Random springs in a harmonic two-sublattice honeycomb lattice: the zero-point energy

Atoms of mass 1 (A) and 3 (B) on the infinite two-sublattice honeycomb lattice (every bond joins an A to a B) have one displacement x each. An A site (1/2 of all) has 3 neighbours, and a B site has 3 neighbours. A bond costs ½K(x_i − x_j)², with K = 1. Independently, with probability 1/2, each bond has its stiffness multiplied by 4.
Bound the quantum ground-state energy per atom, e, with ħ = 1.

Bounds and ranges, including those in percent, are rounded outwards (lower ends down, upper ends up). Gaps and other percentages come from the printed bounds.

Let ξ = 1 or 4 be the factor on a bond's stiffness, so that ξ_k = ⟨ξᵏ⟩ = 5/2, 17/2, 65/2, 257/2. With D the force-constant matrix in mass-weighted coordinates, e = ½ tr √D per atom. This is 0.64789 to 0.64792 if every ξ = 1, and 1.29578 to 1.29584 if every ξ = 4. It is jointly concave in the ξ's and, as a trace norm, jointly convex in their square roots. By Jensen's inequality, the uniform crystal with ξ = 5/2 gives e ≤ 1.0245, and that with ξ = 9/4 = ⟨√ξ⟩² gives e ≥ 0.9718. The latter is also the energy of two pure domains, up to rounding.

At most μ₀ = 1 mode per atom can have ω > 0. The moments μ_k = tr Dᵏ per atom are sums over closed walks on the springs. Staying on one has the weight K(1/m_i + 1/m_j), and stepping to another at the same atom ±K/m. Using one bond j times brings a factor ξ_j:
μ₁ = 2ξ₁ = 5
μ₂ = (8/3)ξ₂ + (10/3)ξ₁² = 87/2
μ₃ = (32/9)ξ₃ + (40/3)ξ₁ξ₂ + (28/9)ξ₁³ = 895/2
μ₄ = (128/27)ξ₄ + (640/27)ξ₁ξ₃ + (134/9)ξ₂² + (76/3)ξ₁²ξ₂ = 14870/3

Now 2e sums ω over the modes, and μ_k sums ω²ᵏ. By Hölder's inequality, e ≤ ½√(μ₀μ₁) ≤ 1.1181 and e ≥ ½√(μ₁³/μ₂) ≥ 0.8475. Polynomials that are nonnegative for ω ≥ 0 and have no odd power beyond ω, summed over the modes, do better:
(ω − 1.5)²(ω − 3.5)²(ω² + 10ω + 30.25) = ω⁶ − 34.25ω⁴ + 576.4375ω² − 1312.5ω + 833.765625 ≥ 0, so 2625e ≤ 833.765625μ₀ + 576.4375μ₁ − 34.25μ₂ + μ₃, or e ≤ 1.0186.
ω(ω − 2)²(ω − 3)²(31ω³ + 310ω² + 1111ω + 1500) = 31ω⁸ − 842ω⁶ + 8623ω⁴ − 50004ω² + 54000ω ≥ 0, so 108000e ≥ 50004μ₁ − 8623μ₂ + 842μ₃ − 31μ₄, or e ≥ 0.9079.

Such polynomials with n double roots need the moments up to μ_2n, and the best roots are Gauss nodes. The moments are exact, from an expansion in the fluctuations of ξ with the listed number of terms.
n | μ_2n/μ_(2n−1) | terms | e ≥ | e ≤ | gap/upper bound | seconds from n − 1 to n
2 | 11.1 | 122 | 0.934 | 1.016 | 8.1% | 0.002
3 | 12.0 | 646 | 0.970 | 1.002 | 3.2% | 0.004
4 | 12.6 | 3214 | 0.9810 | 0.9978 | 1.7% | 0.009
5 | 13.0 | 15562 | 0.9865 | 0.9957 | 0.92% | 0.06
6 | 13.3 | 73696 | 0.9891 | 0.9951 | 0.60% | 0.3
8 | 13.7 | 1580026 | 0.99149 | 0.99421 | 0.27% | 9
In all, 0.99149 ≤ e ≤ 0.99421.

The random mixture lies 2.0% to 2.4% above two pure domains. At other probabilities, with n = 7:
probability | μ₁ | μ₂ | e ≥ | e ≤ | excess over domains
0.1 | 2.6 | 12.3 | 0.7171 | 0.7211 | 0.6% to 1.2%
0.25 | 3.5 | 22.875 | 0.8223 | 0.8268 | 1.5% to 2.1%
0.75 | 6.5 | 67.875 | 1.1479 | 1.1511 | 1.2% to 1.6%
0.9 | 7.4 | 84.3 | 1.23712 | 1.23959 | 0.4% to 0.7%